Three proposed lower bounds for three attracting masses, 2, 5 and 5

In the 3D continuum (ħ = 1), three particles with masses 2, 5 and 5 have
H = p₁²/4 + p₂²/10 + p₃²/10 − 3/r₁₂ − 5/r₁₃ − 2/r₂₃.
E is the bottom of the spectrum at zero total momentum, with no exchange symmetry imposed.
Test these claims.
(a) The local energy of exp(−15r₁₂/7 − 25r₁₃/7 − 5r₂₃/2) is at least its value for a large triangle, where the 1/r terms vanish and no cosine exceeds 1: E ≥ (−45/7 − 125/7 − 5 − 750/49 − 30/7 − 50/7)/4.
(b) Replace each −g/r by its tangent in r², −3g/(2d) + gr²/(2d³), with g/d³ = 10mᵢmⱼ. All six modes then have frequency √120, so E ≥ 3√120 − 1.5·(900^(1/3) + 2500^(1/3) + 1000^(1/3)).
(c) The local energy of exp(−30r₁₂/7 − 50r₁₃/7 − 5r₂₃) is −205/7 − (750/49)·cos θ₁ − (30/7)·cos θ₂ − (50/7)·cos θ₃, with θᵢ the angle at i. A triangle's cosines sum to at most 3/2, at 60°, so E ≥ −205/7 − (750/49 + 30/7 + 50/7)/2.

Final and intermediate bounds are rounded outwards (lower ones down, upper ones up) unless marked otherwise, with their coefficients rounded in the safe direction. The gap comes from the printed bounds.

1. A trial state. Any state's mean energy bounds E from above. Put r₁₂ = x + y, r₁₃ = x + z, r₂₃ = y + z, with volume r₁₂r₁₃r₂₃ dx dy dz. For the weight exp(−αx − βy − γz), let Π = αβγ. In units of 1/Π³, the overlap (the integral of 1) is 2(α + β + γ)(αβ + αγ + βγ) − 4Π, and the integral of 1/r₁₂ is 2α²β² + (α + β + γ)Π. By parts, ψ = e^(−F) has ⟨p²⟩ = ⟨∇²F⟩/2. Take ψ = exp(−r₁₂ − 3r₁₃/2 − 3r₂₃/2).
ψ² has (α, β, γ) = (5, 5, 6), Π = 150 and overlap 2·16·85 − 4·150 = 2120. 1/r₁₂ gives 2·25² + 2400 = 3650, 1/r₁₃ gives 2·30² + 2400 = 4200 and 1/r₂₃ gives 2·30² + 2400 = 4200.
Then p₁² gives 3650 + (3/2)·4200 = 9950, p₂² gives 3650 + (3/2)·4200 = 9950 and p₃² gives (3/2)·4200 + (3/2)·4200 = 12600. The kinetic energy is (1/4)·9950 + 0.1·9950 + 0.1·12600 = 9485/2 and the net attraction is 3·3650 + 5·4200 + 2·4200 = 40350.
Multiplying the exponents by λ gives ⟨H⟩ ≤ 2.2371λ² − 19.033λ. At λ ≈ 4.254, E ≤ −19.033²/(4·2.2371) ≤ −40.48.

2. A bound that holds. Each of these momenta is conjugate to its pair's separation, and is squared using p₁ + p₂ + p₃ = 0:
k₁₂ = p₁/2 − p₂/2, k₁₂² = p₁²/2 + p₂²/2 − p₃²/4
k₁₃ = 5p₁/8 − 3p₃/8, k₁₃² = 5p₁²/8 − 15p₂²/64 + 3p₃²/8
k₂₃ = 2p₂/3 − p₃/3, k₂₃² = −2p₁²/9 + 2p₂²/3 + p₃²/3
The kinetic energy is at least 41k₁₂²/220 + 16k₁₃²/55 + 9k₂₃²/80, term by term:
p₁²: (1/2)(41/220) + (5/8)(16/55) − (2/9)(9/80) = 1/4
p₂²: (1/2)(41/220) − (15/64)(16/55) + (2/3)(9/80) = 0.1
p₃²: −(1/4)(41/220) + (3/8)(16/55) + (1/3)(9/80) = 0.1
As ak² − g/r ≥ −g²/(4a), E ≥ −(9/(41/220) + 25/(16/55) + 4/(9/80))/4 ≥ −42.45.

3. The claims.
(a) comes to −14.01 (rounded down), and is false: the trial state lies at least 26.47 below it. Those exponents are half the cusp values, so −3/(2r₁₂) − 5/(2r₁₃) − 1/r₂₃ is left over and the local energy has no lower bound.
(b) comes to −16.98 (rounded down), and is false: the trial state lies at least 23.5 below it. −1/r is concave in r², so its tangents lie above it, and the number is an upper bound.
(c) comes to −42.65 (rounded up). That's true, as E ≥ −42.45, but the argument fails. With unequal weights the equilateral triangle isn't the worst: the cosine terms reach 750/49 + 50/7 − 30/7 ≈ 18.16, not 13.37.

Result: −42.45 ≤ E ≤ −40.48. The gap is 4.9% of the trial state's total binding, 40.48.